Forces and potentials from energy bounds for ¹Σ⁺ and ³Σ⁺ in NBe⁹⁺ at R = 1.25 bohr

Two electrons move in the continuum around fixed nuclei: N and Be are a distance R apart, where R = 1.25. In atomic units Ĥ = h₁ + h₂ + 1/r₁₂, with h = −∇²/2 − 7/r_N − 4/r_Be. Energies omit the nuclear repulsion, 28/1.25 = 22.4. The point group is C∞v, of whose rotations about the z axis only multiples of 45° are used to sort the states. In each of the sectors ¹Σ⁺ (totally symmetric) and ³Σ⁺, the levels are E₀ ≤ E₁ ≤ …, with each multiplet counted once. What does an enclosure of E₀ prove about the exact state?

Bounds are rounded outwards (lower ones and ρ down, upper ones up), and the factor 2λ + 2c − s is rounded up. Relative widths come from the printed numbers.

Certified lower bounds on the levels of h include −27.720 (1σ), −13.820 (2σ), −9.576 (3σ) and −8.505 (4σ). Their sums bound the levels of Ĥ, as the repulsion is positive. Bazley's projection, 1/r₁₂ ≥ (Q r₁₂ Q)⁻¹ with Q spanned by the pairs of 26 orbitals, restores part of it:

sector | some low configurations without repulsion | Bazley's E₀ ≥ | Bazley's E₁ ≥
¹Σ⁺ | (1σ)² −55.440, 1σ 2σ −41.540, 1σ 3σ −37.296 | −51.665 | −40.652
³Σ⁺ | 1σ 2σ −41.540, 1σ 3σ −37.296, 1σ 4σ −36.225 | −40.665 | −35.908

A normalized ψ of K correlated Gaussians has λ = ⟨Ĥ⟩ and r = (Ĥ − λ)ψ. Even with half its kinetic energy, h is certified to stay above −58. So with T the electrons' kinetic energy and any s > 0, Ĥ + c ≥ (T + s)/2 for c = 116 + s/2. Given ρ ≤ E₁ and μ ≥ ⟨r|(Ĥ + c)⁻¹|r⟩, the weighted Temple inequality bounds λ − E₀ by ε = μ(ρ + c)/(ρ − λ). Where Bazley's bound on E₀ is closer, ε is the distance to that. The part χ of ψ orthogonal to the exact state lies above ρ and has ⟨χ|Ĥ − E₀|χ⟩ ≤ ε, so ‖χ‖² ≤ b = ε/(ρ − λ) and ⟨χ|T|χ⟩ ≤ τ = 2ε + (2λ + 2c − s)b. By hydrogen's inequality ⟨χ|1/r|χ⟩ ≤ ‖χ‖‖∇χ‖, its 1/r₁₂ is at most √(bτ), and its Σ1/r over both electrons twice that. For an operator A ≥ 0, √⟨A⟩ obeys the triangle inequality, so the exact mean lies between the two values (√⟨ψ|A|ψ⟩ ± √⟨χ|A|χ⟩)², once the larger is divided by 1 − b. Each step is rounded outwards, with μ covering the rounding of λ, and each ± has one more unit in its last digit for the rounding of the root before it.

¹Σ⁺ has ρ = −40.66, s = 20 and c = 126. Some smaller bases give:

K | λ | μ | ε | b | τ | √(T in ψ) ± √τ | exact T
16 | −51.1957 | 0.00696 | 0.0564 | 0.00536 | 0.808 | 6.688 ± 0.900 | [33, 58]
32 | −51.19826 | 0.000517 | 0.00419 | 0.000398 | 0.0600 | 6.688 ± 0.246 | [41.4, 48.1]
64 | −51.198442 | 3.26×10⁻⁵ | 0.000264 | 2.51×10⁻⁵ | 0.00379 | 6.6876 ± 0.0617 | [43.9, 45.6]

At K = 128 (11 s), λ = −51.1984521 and μ = 3.03×10⁻⁶. Rounding up, ε = 0.0000246, b = 0.0000246/10.5384521 = 2.34×10⁻⁶, τ = 2·0.0000246 + 129.61·2.34×10⁻⁶ = 0.000353 and √(bτ) = 2.88×10⁻⁵.

A | mean in ψ | its root ± √(bound in χ) | exact mean | relative width
T | 44.72446 | 6.6876 ± 0.0189 | [44.47, 44.98] | 1.1%
1/r₁₂ | 4.058770 | 2.01464 ± 0.00538 | [4.037, 4.081] | 1.1%
Σ1/r_N | 13.363770 | 3.65565 ± 0.00760 | [13.30, 13.42] | 0.90%
Σ1/r_Be | 1.608823 | 1.26839 ± 0.00760 | [1.589, 1.629] | 2.5%

³Σ⁺ has ρ = −35.91, s = 50 and c = 141. Some smaller bases give:

K | λ | μ | ε | b | τ | √(T in ψ) ± √τ | exact T
32 | −40.6406 | 0.00408 | 0.0244 | 0.00516 | 0.827 | 5.686 ± 0.911 | [22, 44]
64 | −40.64258 | 0.000336 | 0.00747 | 0.00158 | 0.254 | 5.686 ± 0.505 | [26, 39]
128 | −40.642717 | 2.68×10⁻⁵ | 0.000596 | 0.000126 | 0.0202 | 5.686 ± 0.144 | [30.7, 34.0]

At K = 256 (36 s), λ = −40.642726 and μ = 5.11×10⁻⁶. Rounding up, ε = 0.000114, b = 0.000114/4.732726 = 2.41×10⁻⁵, τ = 2·0.000114 + 150.72·2.41×10⁻⁵ = 0.00387 and √(bτ) = 0.000306.

A | mean in ψ | its root ± √(bound in χ) | exact mean | relative width
T | 32.32707 | 5.6857 ± 0.0624 | [31.6, 33.1] | 4.6%
1/r₁₂ | 0.86488 | 0.9300 ± 0.0176 | [0.832, 0.898] | 7.6%
Σ1/r_N | 7.87663 | 2.8065 ± 0.0249 | [7.73, 8.02] | 3.7%
Σ1/r_Be | 4.67457 | 2.1621 ± 0.0249 | [4.56, 4.79] | 4.9%

The total energy E is E₀ ∈ [λ − ε, λ] plus the centres' own 22.4. The virial theorem gives the force on a uniform stretch, −R dE/dR = E + ⟨T⟩:

state | E | E + ⟨T⟩ | dE/dR | the frame tends to
¹Σ⁺ | [−28.7985, −28.7984] | [15.6715, 16.1816] | [−12.95, −12.53] | expand
³Σ⁺ | [−18.2429, −18.2427] | [13.3571, 14.8573] | [−11.9, −10.6] | expand

The exact means are ordered as follows.
T: ³Σ⁺ < ¹Σ⁺
1/r₁₂: ³Σ⁺ < ¹Σ⁺
Σ1/r_N: ³Σ⁺ < ¹Σ⁺
Σ1/r_Be: ¹Σ⁺ < ³Σ⁺